Slicing a valley into transverse oscillators

A particle in two dimensions has H = −∇² + V with V = (4x² + 3)²y² (ħ²/2m = 1). E₀ is its lowest energy. Bound E₀ from below by solving for y at fixed x, and from above by a trial state.

Bounds are rounded outwards (lower ones down, upper ones up). Gaps and percentages come from the rounded numbers as printed.

At fixed x the y oscillator has energy at least 4x² + 3. So E₀ is at least the lowest level of a particle on the line, for which now V = 4x² + 3. That confines, though the valley's floor is flat. Its ground state is even, so work on x > 0. For real W(x), integrating ‖ψ′ + Wψ‖² by parts gives H = A†A + U, with A = d/dx + W and U = V + W′ − W² (W(0) = 0 leaves no boundary term). As A†A ≥ 0, E₀ ≥ inf U, and a number lies under U if the difference can be written with no negative term.

With W = ax, U = (4 − a²)x² + a + 3, and inf U is largest near a = 2.00. For W = 2x,
  W′ = 2 and W² = 4x²
  U = 5
so E₀ ≥ 5.

Upper bound, in the plane. Under ψ², let x and y be independent Gaussians with variances α and β, and means 0. The Gaussian has ⟨H⟩ = 1/(4α) + 1/(4β) + β(48α² + 24α + 9), and α = 3/16 and β = 1/8 give E₀ ≤ 4/3 + 2 + 243/128 = 2009/384 < 5.232.

So 5.000 ≤ E₀ ≤ 5.232, a gap of 4.6% of the zero-point energy. Numerically (uncertified) E₀ ≈ 5.0554. On the same scale the lower bound misses it by 1.1%, and the upper by 3.5%. The problem on the line has its level near 5.0000, so slicing causes 100% of the best lower bound's miss.